Bounds on ground-state correlations in the spinless t–V model on the chain of linked triangles at n = 1/2

Spinless fermions move on an infinite one-dimensional lattice with sites A, B and C in each cell. Each cell's bonds, with the far end's cell offset in brackets, are of three types:
  α (in triangles): A–B, B–C, with t = 1, V = 1
  β (in triangles): A–C, with t = 1, V = 1
  γ (links): C–A(1), with t = 0.5, V = 0.5
Coordination numbers are 3 for A and C, and 2 for B.

  H = Σ_bonds [−t T_ij + V q_i q_j],

with T_ij = c†_i c_j + h.c. and q_i = n_i − ½. There are n = 1/2 fermions per site, or 3/2 per cell, and e is the ground-state energy per site. What can be proved about ⟨q(C0) q(A1)⟩ and ⟨q(B0)⟩ and about other local means, in any ground state averaged over the translations and point symmetries of H? Sites are named by position, so B1 is site B of cell 1.

Bounds and proved ranges are rounded outwards (lower ends down, upper ends up). Percentages and ratios come from the printed numbers.

The state's expectation values (moments) have the given density, and obey four more kinds of constraint. Minimizing and maximizing a mean over all symmetric moments that do so is a semidefinite program, whose dual certifies the range.

Positivity: ⟨O†O⟩ ≥ 0 for every O on one bond, and for all linear combinations of the following. Operators are taken from windows: those of radius 0 to 6, counted in bonds, around the site A0 hold 1, 4, 7, 10, 13, 16 and 19 sites. The largest supplies c_i. That of radius 5 supplies n_i; c†_i c_j; c_i c_j; q_i c_j. Here a pair i, j is a bond. Adjoints are included. Positivity is also imposed for all O on the sites A0 B0 C0 A1 B1 C1. These involve 676 moments and give e ≥ −0.67168.

Energy: a ground state lies below every trial state. Uncorrelated sites, filled at random, have energy 0. A Hartree–Fock state in a doubled cell (densities that differ by up to 0.12 on equivalent sites) gives e ≤ −0.66335. Matrix-product states of bond dimension 16, 40 and 100 give e ≤ −0.66724, −0.66728 and −0.66729. So the moments' energy is held below −0.66729.

Stationarity: ⟨[H, O]⟩ = 0 for every number-conserving O. A search among O of low degree gave 24 independent equations with no new moments, raising the bound to −0.67143. An example follows.
O = c†_i c_j − h.c., with i = B1, j = A1, gives after merging equivalent terms
  −2⟨q(A1)⟩ + 2⟨q(B1)⟩ + ⟨T(A1,B1)⟩ − ⟨T(A1,C1)⟩ + 0.5⟨T(C0,B1)⟩ − 0.5⟨q(C0) T(A1,B1)⟩ = 0.
From the best trial state's unrounded means these terms are about −0.100, −0.201, 0.616, −0.235, −0.050 and −0.030, which cancel to three decimals. Without stationarity, the moments found at the lowest and highest ⟨q(C0) q(A1)⟩ make it 0.05 and −0.04.

Stability: the state is a ground state of H − μN for some chemical potential μ, so ⟨O†[H − μN, O]⟩ ≥ 0. This is imposed for linear combinations of one-site operators from the window of radius 5. Since μ is unknown, they have to conserve N. For Hermitian O it is the sum rule ⟨[O, [H, O]]⟩ ≥ 0:
  O = q(C0) gives ⟨T(A0,C0)⟩ + ⟨T(B0,C0)⟩ + 0.5⟨T(C0,A1)⟩ ≥ 0.

The table has the proved ranges as constraints are added, and then as some are weakened again.
constraints | ⟨q(C0) q(A1)⟩ | ⟨q(B0)⟩ | seconds
single bonds and energy | −0.2500 to 0.2500 | −0.440 to 0.440 | <0.1
positivity and energy | −0.1144 to −0.0559 | −0.170 to −0.017 | 2
+ stationarity | −0.0930 to −0.0684 | −0.124 to −0.048 | 2
+ stability | −0.0930 to −0.0684 | −0.124 to −0.048 | 2
no energy ceiling | −0.2500 to 0.2500 | −0.266 to 0.286 | 2
no energy ceiling and no stability | −0.2500 to 0.2500 | −0.322 to 0.355 | 2
For ⟨q(C0) q(A1)⟩, stationarity narrows the range by 58%. With no ceiling it is 20 times as wide. For ⟨q(B0)⟩, stationarity narrows the range by 50%. With no ceiling it is 7.3 times as wide, and there stability cuts 18% of the range.

With all constraints, the proved ranges are these, beside uncertified values.
mean | bonds apart | proved range | best trial state | mean field
⟨q(B0)⟩ | 0 | −0.124 to −0.048 | −0.100 | −0.097
⟨q(A0)⟩ | 0 | 0.024 to 0.062 | 0.050 | 0.048
⟨T(A0,C0)⟩ | 1 | 0.194 to 0.337 | 0.235 | 0.243
⟨T(C0,A1)⟩ | 1 | 0.489 to 0.538 | 0.513 | 0.504
⟨T(A0,B0)⟩ | 1 | 0.564 to 0.637 | 0.616 | 0.614
⟨T(B0,A1)⟩ | 2 | −0.142 to −0.062 | −0.099 | −0.108
⟨T(A0,A1)⟩ | 2 | −0.272 to −0.180 | −0.239 | −0.231
⟨q(C0) q(A1)⟩ | 1 | −0.0930 to −0.0684 | −0.0816 | −0.0682
⟨q(A0) q(B0)⟩ | 1 | −0.119 to −0.103 | −0.112 | −0.108
⟨q(A0) q(C0)⟩ | 1 | −0.039 to −0.002 | −0.014 | −0.016
⟨q(B0) q(A1)⟩ | 2 | −0.017 to 0.016 | 0.002 | −0.010
⟨q(A0) q(A1)⟩ | 2 | −0.040 to 0.002 | −0.014 | −0.017

The ranges prove, for instance, ⟨q(A0)⟩ > ⟨q(B0)⟩, ⟨T(C0,A1)⟩ > ⟨T(A0,C0)⟩, ⟨T(A0,B0)⟩ > ⟨T(A0,C0)⟩ and ⟨T(A0,B0)⟩ > ⟨T(C0,A1)⟩. They exclude the mean-field value of ⟨q(C0) q(A1)⟩. The energy itself is known to 0.62% of the 0.66729 gained over the uncorrelated sites: −0.67143 ≤ e ≤ −0.66729.